Sum-rule bounds on the Van Vleck susceptibility of isocyanogen

Isocyanogen, CNCN, is linear, in the order C–N–C′–N′ along z. It has C–N = 1.19 Å, N–C′ = 1.31 Å and C′–N′ = 1.16 Å. Ĥ is the Coulomb Hamiltonian of 8 electrons (18 more are frozen) in 8 orbitals: 8σ² 9σ² 2π⁴ of Hartree–Fock (RHF) in aug-cc-pVDZ, and the 4 virtual combinations spanning their coupled response to a magnetic field along x. Its rounded integrals define a finite-basis problem, not the continuum one. Energies are in Eh, with totals counted from E(RHF) = −184.581 Eh. The Fock levels are 8σ −0.610 (92% on N′), 9σ −0.553 (94% on C), 2π −0.481 (45% on N′), v₁ 0.128 (64% on C), v₂ 0.379, v₃ 0.476 and v₄ 0.654. Percentages are uncertified weights of orbitals on atoms and, below, of vectors in excitations i → a of the RHF determinant (only the largest are listed).

ψ is the lowest of 480 ¹A₁ states (in C₂v). An excited state n, at ω above it, has strength s = |⟨n|L_x|ψ⟩|², with the electrons' angular momentum taken about the centre of nuclear charge. Bound ξ_xx = ½Σs/ω in atomic units, from the sums m_k = Σsωᵏ, which are expectation values in ψ, and a sharp floor under ω. Bounds are rounded outwards. Widths are taken from the printed bounds; other table entries, intermediate steps and diagnostics use unrounded values.

L_x takes ψ into 444 excited ¹B₂ states, as 27% 2π → v₃, 20% 8σ → v₂ and 19% 2π → v₄. The lowest (92% 9σ → v₁) has ω ≥ Δ = 0.385. Both ψ and Δ come from an untimed diagonalization, and are then verified. The sums are m₀ = 31.9794, m₁ = 22.1608, m₂ = 16.5108 and m₃ = 12.9602. Putting every ω at Δ gives Unsöld's ξ_xx ≤ ½m₀/Δ = 15.990/0.385 ≈ 41.6. The mean is a₁ = m₁/m₀ = 0.69297, so by convexity ξ_xx ≥ 15.990/0.69297 ≈ 23.0. With the variance b₁² = m₂/m₀ − a₁² ≈ 0.03609, the worst case is a 2×2 matrix with elements a₁, b₁ and a* that has one level at Δ. That needs a* = 0.385 + 0.03609/(0.69297 − 0.385) ≈ 0.5022, so ξ_xx ≤ 15.990/(0.69297 − 0.03609/0.5022) ≈ 25.8. From m₃ the true element is a₂ ≈ 0.6230, and 15.990/(0.69297 − 0.03609/0.6230) ≈ 25.17 is a lower bound again. In general the sums through m_2k fix k Lanczos steps, and ξ_xx = ½m₀/(a₁ − b₁²/(a₂ − b₂²/…)). As the derivatives of 1/ω alternate in sign, this is too low when cut off after a_k (Gauss), and too high when closed by the a* that puts a pole at Δ (Radau):
k | a_k | b_k | a* | ξ_xx ≥ | ≤ | width/middle
1 | 0.6930 | 0.1900 | 0.5022 | 23.0 | 25.8 | 11%
2 | 0.6230 | 0.2032 | 0.7267 | 25.17 | 25.42 | 0.99%
3 | 1.063 | 0.4836 | 1.080 | 25.332 | 25.376 | 0.17%
4 | 1.602 | 0.6551 | 1.208 | 25.3589 | 25.3683 | 0.037%
5 | 1.779 | 0.6805 | 1.196 | 25.3646 | 25.3667 | 0.0083%

The 5 steps take 1 ms. At k = 2, Gauss puts the rounded strengths 13.09 at 0.465 and 18.89 at 0.851, and Radau 7.02 at 0.385, 17.59 at 0.708 and 7.37 at 0.949. The uncertified spectrum's main lines are 5.56 at 0.385 (92% 9σ → v₁), 8.60 at 0.710 (65% 2π → v₃) and 11.8 at 0.875 (92% 2π → v₄). Radau's pole at Δ gives 36% of its bound, and the real level 28% of ξ_xx. The upper side has 19% of the unrounded slack.

For comparison, coupled Hartree–Fock with all electrons and all of aug-cc-pVDZ gives ξ_xx = 36.3 (uncertified).

Changing C–N from 1.19 Å, with new orbitals:
C–N | Δ | m₀ | a₁ | b₁ | ξ_xx at k = 1 | at k = 5
1.00 Å | 0.425 | 30.62 | 0.7305 | 0.197 | [20.9, 23.2] | [22.8927, 22.8942]
1.30 Å | 0.364 | 32.45 | 0.6718 | 0.187 | [24.1, 27.2] | [26.6654, 26.6680]

So ξ_xx rises at each step from 1.00 Å to 1.30 Å.